Two-sided bounds on the π ionization energies of 1,4-naphthoquinone

1,4-Naphthoquinone, C₁₀H₆O₂, has the SMILES O=C1C=CC(=O)c2ccccc12, whose order numbers its heavy atoms. It is held planar, with these (y, z) in Å and their images under y → −y: O1 (2.69, 1.27), C2 (1.46, 1.24), C3 (0.67, 2.49), C7 (−0.70, −0.05), C8 (−1.40, −1.26), C9 (−0.70, −2.47). Hydrogens lie on the outer bisectors, with C–H = 1.09 Å. Ĥ is the Coulomb Hamiltonian of 8 of its 12 valence π electrons (74 electrons in all are frozen) in 8 orbitals: π₃² π₄² π₅² π₆² of Hartree–Fock (RHF) in 6-31G, and the lowest 4 of the 6 virtual π combinations closest to the STO-3G space. Its rounded integrals define a finite-basis problem, not the continuum one. Energies are in eV, with totals counted from E(RHF) = −531.686 Eh. The Fock levels are π₃ −13.92 (16% each on C10 and C9), π₄ −11.02 (36% each on C3 and C4), π₅ −9.99 (24% each on C10 and C9), π₆ −9.79 (31% each on C11 and C8), π₇ 1.76 (15% each on O1 and O6), π₈ 4.76 (25% each on C11 and C8), π₉ 5.55 and π₁₀ 7.54 (22% each on C2 and C5). Percentages are uncertified weights of orbitals on atoms and, below, of vectors in excitations i → a of the RHF determinant (only the largest are listed).

ψ is the lowest of 900 ¹A₁ states (in C₂v). Bound the vertical ionization energies I₁ ≤ I₂ ≤ …, counted within each symmetry, to ²A₂ and ²B₁ states of C₁₀H₆O₂⁺ in the same orbitals, with trial spaces of up to n + 1 holes and n particles (1h, 2h1p, …) and sharp floors under higher levels. Bounds are rounded outwards. Widths are taken from the printed bounds; other table entries, intermediate steps and diagnostics use unrounded values.

As exceptions, the intervals for I + ε and comparisons between bounds come from the printed numbers. In the tables, the Ritz value θ₁ is an upper bound, and so is rounded up.

A converged Temple bound fixes ψ's energy at −1.3990. Counted from there, Ritz values θ_j are upper bounds on I_j. Let W be the Gram matrix of their residuals, with W₁₁ = σ₁². Let β_m be level m + 1, rounded down after an untimed diagonalization and proved by a Cholesky factorization, so that I_(m+1) ≥ β_m. If θ_m < β_m, the eigenvalues of the m×m matrix θ_j δ_jk − W_jk/√((β_m − θ_j)(β_m − θ_k)) are lower bounds on I₁ to I_m (Lehmann; Temple for m = 1).

²A₂ has 1170 states, beginning with 91% π₆ hole, 78% π₄ π₅ → π₇, 33% π₄ π₅ → π₇ and 20% π₅ π₆ → π₈, and β₁ = 14.71, β₂ = 16.27 and β₃ = 16.76. The bare π₆ hole has θ = 9.791 + 1.399, and 30% of its variance is from 2h1p terms; its largest part is 8.8% π₃ π₆ → π₈. At 4h3p, θ₁ = 9.711, θ₂ = 14.755, W₁₁ = 0.9492, W₂₂ = 1.209 and |W₁₂| = 0.09027. Temple gives I₁ ≥ 9.711 − 0.9492/(14.71 − 9.711) ≈ 9.52. For m = 2 the diagonal is 9.711 − 0.9492/6.559 = 9.57 and 14.755 − 1.209/1.515 = 13.96, and the coupling 0.09027/√(6.559×1.515) = 0.0286, so I₁ ≥ 9.56 and I₂ ≥ 13.95.
space | size | ms | θ₁ | σ₁ | I₁ ≥ (m = 1) | I₁ ≥ (m = 2) | I₁ ≥ (m = 3) | I₂ without β₁
1h | 1 | 2 | 11.19 | 5.23 | 3.42 | – | – | –
2h1p | 33 | 5 | 10.64 | 4.38 | 5.93 | −132 | – | [7.23, 16.11]
3h2p | 203 | 10 | 9.77 | 1.56 | 9.26 | 2.84 | – | [9.39, 15.29]
4h3p | 585 | 43 | 9.72 | 0.974 | 9.52 | 9.56 | 9.57 | [13.95, 14.76]
5h4p | 964 | 170 | 9.6867 | 0.216 | 9.6772 | 9.6794 | 9.6799 | [14.627, 14.725]
6h5p | 1136 | 270 | 9.6858 | 0.0877 | 9.6842 | 9.6846 | 9.6846 | [14.7178, 14.7199]
At 5h4p, m = 3 is 1.4 times as tight as Temple. At 2h1p, m = 2 is 30 times looser than Temple.

²B₁ has 1182 states, beginning with 91% π₅ hole, 91% π₄ hole, 76% π₃ hole and 79% π₄ π₆ → π₇, and β₁ = 11.02, β₂ = 12.72 and β₃ = 14.54. The bare π₅ hole has θ = 9.986 + 1.399, and 27% of its variance is from 2h1p terms; its largest part is 9.6% π₅ π₆² → π₈². At 3h2p, Temple gives I₁ ≥ 9.936 − 1.569²/(11.02 − 9.936) ≈ 7.66.
space | size | ms | θ₁ | σ₁ | I₁ ≥ (m = 1) | I₁ ≥ (m = 2) | I₁ ≥ (m = 3) | I₂ without β₁ | I₃ without β₂
1h | 3 | 6 | 11.39 | 5.26 | – | −75.62 | – | [−9.33, 12.43] | ≤ 15.32
2h1p | 35 | 6 | 10.87 | 4.48 | −118 | −20.10 | −17.77 | [3.33, 12.05] | [5.42, 13.87]
3h2p | 209 | 12 | 9.94 | 1.57 | 7.66 | 9.05 | 9.40 | [10.29, 11.09] | [10.55, 12.89]
4h3p | 591 | 42 | 9.89 | 1.01 | 8.98 | 9.52 | 9.66 | [10.77, 11.05] | [11.94, 12.77]
5h4p | 976 | 170 | 9.861 | 0.220 | 9.818 | 9.843 | 9.850 | [11.0145, 11.0219] | [12.696, 12.729]
6h5p | 1148 | 270 | 9.8597 | 0.0909 | 9.8525 | 9.8567 | 9.8578 | [11.0200, 11.0215] | [12.715, 12.729]
At 3h2p, m = 3 is 4.2 times as tight as Temple.

The best bounds, including those from β, compare with Koopmans' theorem (ε is the Fock level, as rounded) as follows, for the distinct tabulated levels enclosed to within 2 eV:
state | largest part | I | width/I | Koopmans' −ε | I + ε
1 ²A₂ | 91% π₆ hole | [9.6846, 9.6858] | 0.012% | 9.79 | [−0.1054, −0.1042]
1 ²B₁ | 91% π₅ hole | [9.8578, 9.8597] | 0.019% | 9.99 | [−0.1322, −0.1303]
2 ²B₁ | 91% π₄ hole | [11.0200, 11.0215] | 0.014% | 11.02 | [0.0000, 0.0015]
3 ²B₁ | 76% π₃ hole | [12.72, 12.729] | 0.071% | 13.92 | [−1.200, −1.191]
2 ²A₂ | 78% π₄ π₅ → π₇ | [14.7178, 14.7199] | 0.014% | – | –